Bounds on the charge dispersion of a superconducting island with Josephson energy −3 cos φ − 2 cos 2φ − 12 cos 4φ

A superconducting island has H = 4(n − g)² + V in units of its charging energy e²/2C, with V = −3 cos φ − 2 cos 2φ − 12 cos 4φ. The phase φ has period 2π, and n = −i d/dφ counts Cooper pairs, with no cut-off. The offset charge is g. Bound the charge dispersion, Δ, which is the ground energy at g = ½ minus that at g = 0.

Bounds, including derived ones, are rounded outwards (lower ones down, upper ones up). The relative width of Δ's interval comes from the printed numbers.

Gauging g away makes ψ periodic at g = 0 and antiperiodic at g = ½. Let E₀ be the lowest periodic level, and E₊ and E₋ the lowest even and odd antiperiodic ones, so that Δ = min(E₊, E₋) − E₀. In z = cos φ, V = −96z⁴ + 92z² − 3z − 10. Each of these states has the sign of a known function G, so μₜ = ∫zᵗ Gψ dφ are moments of a positive measure (Handy and Bessis). Write (H − E)Gh = GR, with primes for d/dz. Then ∫GRψ = 0 for h = zᵗ is their recursion, and their Hankel minors are nonnegative.
For E₀, with G = 1 and μ₀ = 1:
  R = (4z² − 4)h″ + 4zh′ + (−96z⁴ + 92z² − 3z − 10 − E)h
  −96μₜ₊₄ + 92μₜ₊₂ − 3μₜ₊₁ + [2(2t² − 5) − E]μₜ − 4t(t − 1)μₜ₋₂ = 0
  μ₄ = (−10 − E − 3μ₁ + 92μ₂)/96
  μ₅ = (−6μ₁ − Eμ₁ − 3μ₂ + 92μ₃)/96
  μ₆ = (−422 − 23E − 69μ₁ + 2260μ₂ − 24Eμ₂ − 72μ₃)/2304
  μ₂μ₄ − μ₃² = (−10μ₂ − Eμ₂ − 3μ₁μ₂ + 92μ₂² − 96μ₃²)/96 ≥ 0
For E₊, with G = cos(φ/2) and μ₀ = 1:
  R = (4z² − 4)h″ + (8z − 4)h′ + (−96z⁴ + 92z² − 3z − 9 − E)h
  −96μₜ₊₄ + 92μₜ₊₂ − 3μₜ₊₁ + [(4t² + 4t − 9) − E]μₜ − 4tμₜ₋₁ − 4t(t − 1)μₜ₋₂ = 0
  μ₄ = (−9 − E − 3μ₁ + 92μ₂)/96
  μ₅ = (−4 − μ₁ − Eμ₁ − 3μ₂ + 92μ₃)/96
  μ₆ = (−399 − 23E − 261μ₁ + 2476μ₂ − 24Eμ₂ − 72μ₃)/2304
  μ₂μ₄ − μ₃² = (−9μ₂ − Eμ₂ − 3μ₁μ₂ + 92μ₂² − 96μ₃²)/96 ≥ 0
For E₋, with G = sin(φ/2) and μ₀ = 1:
  R = (4z² − 4)h″ + (8z + 4)h′ + (−96z⁴ + 92z² − 3z − 9 − E)h
  −96μₜ₊₄ + 92μₜ₊₂ − 3μₜ₊₁ + [(4t² + 4t − 9) − E]μₜ + 4tμₜ₋₁ − 4t(t − 1)μₜ₋₂ = 0
  μ₄ = (−9 − E − 3μ₁ + 92μ₂)/96
  μ₅ = (4 − μ₁ − Eμ₁ − 3μ₂ + 92μ₃)/96
  μ₆ = (−399 − 23E + 123μ₁ + 2476μ₂ − 24Eμ₂ − 72μ₃)/2304
  μ₂μ₄ − μ₃² = (−9μ₂ − Eμ₂ − 3μ₁μ₂ + 92μ₂² − 96μ₃²)/96 ≥ 0

An h with R > 0 contradicts this, and so excludes E. For G = 1 and E = −3.1,
  h = z⁸ + 0.5z⁷ − 1.3z⁶ + 0.3z⁵ + 2.5z⁴ − 0.1z³ − 1.3z² + 0.76z + 1.39
  h′ = 8z⁷ + 3.5z⁶ − 7.8z⁵ + 1.5z⁴ + 10z³ − 0.3z² − 2.6z + 0.76
  h″ = 56z⁶ + 21z⁵ − 39z⁴ + 6z³ + 30z² − 0.6z − 2.6
  R = −96z¹² − 48z¹¹ + 216.8z¹⁰ + 14.2z⁹ − 112z⁸ + 135.65z⁷ − 48.33z⁶ − 145.73z⁵ + 46.01z⁴ + 46.91z³ − 6.23z² − 3.974z + 0.809
R is positive for −1 < z < 1, with minimum 0.10 at z ≈ 0.837. As h > 0 too, the local energy E + R/h exceeds E, and E₀ > −3.1 (Barta).
For G = 1 and E = −2.4,
  h = −z⁸ − 0.7z⁷ + 1.2z⁶ − 0.4z⁵ − 2.5z⁴ + 0.1z³ + 1.2z² − 1.05z − 1.35
  h′ = −8z⁷ − 4.9z⁶ + 7.2z⁵ − 2z⁴ − 10z³ + 0.3z² + 2.4z − 1.05
  h″ = −56z⁶ − 29.4z⁵ + 36z⁴ − 8z³ − 30z² + 0.6z + 2.4
  R = 96z¹² + 67.2z¹¹ − 207.2z¹⁰ − 23z⁹ + 104.1z⁸ − 181.88z⁷ + 43.68z⁶ + 198.14z⁵ − 45.3z⁴ − 65.36z³ + 9.03z² + 5.43z + 0.66
R is positive for −1 < z < 1, with minimum 0.051 at z ≈ 0.950. Here h < 0, so the local energy E + R/h is below E, and E₀ < −2.4.
For G = cos(φ/2) and E = −2.8,
  h = z⁸ − 1.2z⁶ + 0.3z⁵ + 2.1z⁴ + 0.23z³ − 1.21z² + 0.31z + 1.281
  h′ = 8z⁷ − 7.2z⁵ + 1.5z⁴ + 8.4z³ + 0.69z² − 2.42z + 0.31
  h″ = 56z⁶ − 36z⁴ + 6z³ + 25.2z² + 1.38z − 2.42
  R = −96z¹² + 207.2z¹⁰ − 31.8z⁹ − 30.2z⁸ − 22.88z⁷ − 109.7z⁶ + 48.04z⁵ + 57.994z⁴ − 15.836z³ − 8.176z² + 0.875z + 0.4978
R is positive for −1 < z < 1, with minimum 0.0067 at z ≈ 0.390. Also h > 0, so E₊ > −2.8.
For G = cos(φ/2) and E = −2.5,
  h = −z⁸ − 0.4z⁷ + 1.5z⁶ − 0.3z⁵ − 2.4z⁴ − 0.3z³ + 1.4z² − 0.53z − 1.414
  h′ = −8z⁷ − 2.8z⁶ + 9z⁵ − 1.5z⁴ − 9.6z³ − 0.9z² + 2.8z − 0.53
  h″ = −56z⁶ − 16.8z⁵ + 45z⁴ − 6z³ − 28.8z² − 1.8z + 2.8
  R = 96z¹² + 38.4z¹¹ − 236z¹⁰ − 5z⁹ + 88.1z⁸ − 58.3z⁷ + 123.15z⁶ + 27.63z⁵ − 84.956z⁴ − 3.01z³ + 14.802z² − 0.553z + 0.111
R is positive for −1 < z < 1, with minimum 0.032 at z ≈ 0.965. Here h < 0, so the local energy E + R/h is below E, and E₊ < −2.5.
Together these prove only E₊ − E₀ < 0.6. The table has the best bounds found as more moments are used, each with an exactly checked h. Diagonalization guides the search for E.

moments up to | E₀ | E₊ | E₋ | Δ | seconds
z⁴ | [−17.1, 14.2] | [−16.1, 15.3] | [−16.2, 15.2] | ≤ 32.3 | 0.1
z⁶ | [−13.9, 11.2] | [−12.3, 11.3] | [−9.6, 14.2] | ≤ 25.2 | 0.1
z⁸ | [−5.7, 1.1] | [−4.9, 1.0] | [0.08, 2.6] | ≤ 6.7 | 0.1
z¹⁰ | [−4.1, −1.3] | [−3.7, −1.5] | [0.1, 2.6] | ≤ 2.6 | 0.1
z¹² | [−3.00, −2.48] | [−2.78, −2.53] | [1.243, 1.313] | ≤ 0.47 | 0.1
z¹⁶ | [−2.7633, −2.7542] | [−2.6688, −2.6651] | [1.27793, 1.27878] | [0.0854, 0.0982] | 0.2
z²⁰ | [−2.758822, −2.758742] | [−2.667077, −2.667048] | [1.2783543, 1.2783600] | [0.091665, 0.091774] | 0.3

The last interval for Δ has a width of 0.0012 times its midpoint. At g = ½ the ground state is even about φ = 0 in this gauge, and the first excitation energy lies in [3.9454023, 3.9454370].

The same method gives Δ as the capacitance is scaled, with V and the unit of energy kept.

factor | Δ
0.5 | [0.75846, 0.75901]
1 | [0.091665, 0.091774]
2 | [0.001440608, 0.001440651]
3 | [0.0000336201, 0.0000336214]